Rotational levels of ²⁴Mg²⁰⁸Pb up to J = 80

For the ³Σ⁻ state of ²⁴Mg²⁰⁸Pb, with electron spin ignored, let ρ = r/(2.823 Å) > 0 be the scaled bond length and z = 1 − 1/ρ. At rotational quantum number J, in cm⁻¹,

H_J = 0.09836(−d²/dρ² + J(J + 1)/ρ²) + V, V = 102700z² − 168000z³ − 188000z⁴ − 437000z⁵ + 5200000z⁶.

The constant B = 0.09836 belongs to the reduced mass 21.505 u. V was fitted to CCSD(T)/def2-TZVPP energies from 2.53 to 3.39 Å (rms error 1 cm⁻¹ about its unrounded minimum) and made to keep a single well outside that range; the rounded numbers define H_J.

Bound the lowest eigenvalue E(J) for J ≤ 80, and the rotational constant B₀ = 0.09836⟨1/ρ²⟩ of the J = 0 state. All claims are about this model, not about experiment.

Bounds, including the coefficients of linear ones, the range of B₀'s percentage change and any figure marked "at least", are rounded outwards (lower ones down, upper ones up). Gaps and percentages come from the printed numbers.

By Sturm's theorem V ≥ 62600(z − 0.0005)² − 0.05 for all z < 1. The right side is Kratzer's potential, 62600/ρ² − 125137.4/ρ + 62537.37. Its 1/ρ² term joins the centrifugal one, leaving a Coulomb problem at any J. With g = 62600/0.09836 = 636437.576 and n = ½ + √(g + (J + ½)²),

E(J) ≥ 62600·0.9995²·(1 − g/n²) − 0.05.

At J = 0, n = 798.270535 and E ≥ 78.2; at J = 80, n = 802.321568 and E ≥ 707.4. The curve 62600(z − 0.0005)² − 1, also under V and with its own g = 636437.576, gives a lower bound β on the next level when n is raised by 1.

Trial functions ρ^p exp(−bρ) have rational moments. For J = 0 take p = 1017.2 and b = 1015, so that (2034.4 − k)⟨zᵏ⁺¹⟩ = (4.4 − 2k)⟨zᵏ⟩ + k⟨zᵏ⁻¹⟩ and ⟨z⟩ = 0.00216, ⟨z²⟩ = 0.00049434, ⟨z³⟩ = 2.23×10⁻⁶, ⟨z⁴⟩ = 7.28×10⁻⁷, ⟨z⁵⟩ = 3.09×10⁻⁹ and ⟨z⁶⟩ = 1.79×10⁻⁹. The kinetic energy is 0.09836·1015²/2033.4 = 49.834 and ⟨V⟩ = 50.769 − 0.374 − 0.137 − 0.001 + 0.009. The sum ε, rounded up below, is an upper bound, and with the variance σ² Temple's lower bound is ε − σ²/(β − ε).

J | Kratzer's bound | p | b | ε | σ² | β | Temple's bound
0 | 78.2 | 1017.2 | 1015 | 100.11 | 20.7 | 233.5 | 99.94
20 | 119.4 | 1016.65 | 1014 | 141.24 | 20.7 | 274.5 | 141.07
40 | 238.7 | 1013.84 | 1010 | 260.53 | 20.9 | 393.3 | 260.36
60 | 435.2 | 1009.8 | 1004 | 457.42 | 21.2 | 589.1 | 457.25
80 | 707.4 | 1004.6 | 996 | 730.98 | 21.5 | 860.3 | 730.80

At J = 80 the gap between the bounds, relative to the rotational energy 630.9, is 3.7% with Kratzer's curve (200 ms) and 0.029% with Temple's (70 ms, given β). Mixing in the powers ρ^(p−2) to ρ^(p+2) gives [730.93846, 730.93865], or 3.0×10⁻⁵% (4 ms, given β, p and b), and with ρ^(p−4) to ρ^(p+4) the gap is 1.6×10⁻⁷% (6 ms). Those nine functions give 100.065400 ≤ E(0) ≤ 100.065401, 141.198320 ≤ E(20) ≤ 141.198322, 260.489292 ≤ E(40) ≤ 260.489293, 457.379562 ≤ E(60) ≤ 457.379563 and 730.938618 ≤ E(80) ≤ 730.938619.

H_J is linear in λ = J(J + 1), so E is a minimum of linear functions and concave in λ. It lies above the chord from λ = 0 to 6480, and below the line given by the J = 0 trial function, whose ⟨1/ρ²⟩ is 2030²/(2034.4·2033.4). For all 81 values of J at once,

100.065 + 0.0973569λ ≤ E(J) ≤ 100.11 + 0.0979832λ.

At J = 40 (λ = 1640) this reads 259.730316 ≤ E ≤ 260.802448. The chord loses 0.76 there, against 22 for Kratzer's curve.

B₀ is the slope at λ = 0, so it lies between the slopes of the chords on either side. The operator is just as well defined for the unphysical λ = ±¼. Thirteen functions give E ≥ 100.0409066516 at λ = −¼, E ≤ 100.0654005183 at 0 and E ≥ 100.0898943728 at ¼, so 0.097975418 ≤ B₀ ≤ 0.097975467. Zero-point motion thus changes the rotational constant of ²⁴Mg²⁰⁸Pb by −0.3910% to −0.3909%. Dunham's first-order estimate, with ω = 2√(0.09836·102700) and a₁ = −168000/102700 − 2, is B + 3B²(1 + a₁)/ω = 0.09797942, too high by at least 3.9×10⁻⁶.

Concavity also makes the rigid rotor E(0) + B₀λ an upper bound. Its certified excess, beside the usual centrifugal estimate (0.09836²/102700)λ², is:

J | excess | estimate
20 | [0.016753, 0.016778] | 0.016617
40 | [0.255792, 0.255875] | 0.25337
60 | [1.27586, 1.27605] | 1.2619
80 | [4.00748, 4.00781] | 3.9556

At J = 80 the estimate is too low by at least 0.051.

Gaps and ratios use the printed bounds unless stated. Intermediate decimals and uncertified values are each rounded from full precision.